Two electrons in a prolate quantum dot

Two electrons in a trap with frequencies 2.5, 2.5 and 1 have the relative Hamiltonian H = p² + ¼[6.25(x² + y²) + z²] + λ/r on ℝ³, in oscillator units, with λ = 6. E₁ ≤ E₂ ≤ … are its singlet levels that are even in z, with angular momentum 0 about that axis.

Bounds, including ρ, are rounded outwards (lower ones down, upper ones up). Gaps come from the printed numbers.

At λ = 0, the levels (i + ½) + 2.5(j + 1), with i even and j = 0, 2, …, begin with 3 at (0, 0), 5 at (2, 0), 7 at (4, 0), 8 at (0, 2), 9 at (6, 0), 10 at (2, 2) and 11 at (8, 0). The tangent 6/r ≥ 9/2.33 − 3r²/2.33³ takes 0.94867 off each squared trap frequency, leaving modes 0.2266 and 2.3025. So E₁ ≥ 6.278 from 3.8627 + 0.5 × 0.2266 + 1 × 2.3025 and E₂ ≥ 6.731 from 3.8627 + 2.5 × 0.2266 + 1 × 2.3025.

Trial functions are rᵏ Y(l, m = 0) exp(−0.4r²), with θ the angle from the z axis and |l| ≤ k ≤ D. H sends rᵏ to [l(l + 1) − k(k + 1)]rᵏ⁻² + λrᵏ⁻¹ + (1.6k + 2.4)rᵏ + (0.9225 − 1.3125 cos²θ)rᵏ⁺², and between l = 0, 2 and 4, cos²θ has diagonal 1/3, 11/21, 39/77 and couplings √(4/45) and √(16/245).

Levels rise with λ, and if Eₙ₊₁ ≥ ρ, a state with mean η < ρ and variance σ² proves Eₙ ≥ η − σ²/(ρ − η). So start from E₇ ≥ 11, and raise λ while the Ritz value of E₆ (D = 28) stays under that.
λ | Ritz values just below η | η − σ²/(ρ − η) | from here on
1.9 | 6.17, 7.91, 9.37, 9.84 | 10.95505 − (1.74×10⁻⁸)/(11 − 10.95505) | E₆ ≥ 10.955
4.1 | 6.10, 7.48, 8.96, 10.51 | 10.9023 − (4.7×10⁻⁸)/(10.955 − 10.9023) | E₅ ≥ 10.902
4.9 | 6.51, 7.93, 9.34 | 10.8534 − (7.0×10⁻⁸)/(10.902 − 10.8534) | E₄ ≥ 10.853

At λ = 6, take ρ = 10.853. On the lowest three Ritz vectors, each negative eigenvalue μ of H − ρ against (H − ρ)² gives one of Lehmann's lower bounds ρ + 1/μ, from E₃ down. E₁'s gap is relative to its Coulomb shift 4.04.
D | functions | E₃ | E₂ | E₁ | σ² for E₁ | gap | time
4 | 9 | [8.65, 11.36] | [7.01, 9.08] | ≤ 7.167 | 0.59 | – | 10 ms
6 | 16 | [8.80, 10.43] | [7.09, 8.69] | [4.93, 7.07] | 0.17 | 53% | 20 ms
8 | 25 | [9.01, 10.05] | [8.14, 8.56] | [7.023, 7.041] | 0.036 | 0.45% | 20 ms
12 | 49 | [9.76, 9.88] | [8.5045, 8.5111] | [7.03651, 7.03670] | 0.00067 | 0.0047% | 30 ms
16 | 81 | [9.8650, 9.8684] | [8.50996, 8.51008] | [7.0366565, 7.0366585] | 7.2×10⁻⁶ | 5.0×10⁻⁵% | 50 ms
24 | 169 | [9.86818860, 9.86818923] | [8.510062226, 8.510062237] | [7.036658156, 7.036658157] | 3.7×10⁻¹⁰ | 2.5×10⁻⁸% | 0.15 s
Neither 5 nor 6.731 could have served as Temple's ρ for E₁. E₁'s trial state has weights 0.4118, 0.4629, 0.1077, 0.0156, 0.0018, 0.0002 in l = 0, 2, 4, 6, 8, 10, and under 0.0001 in each other l.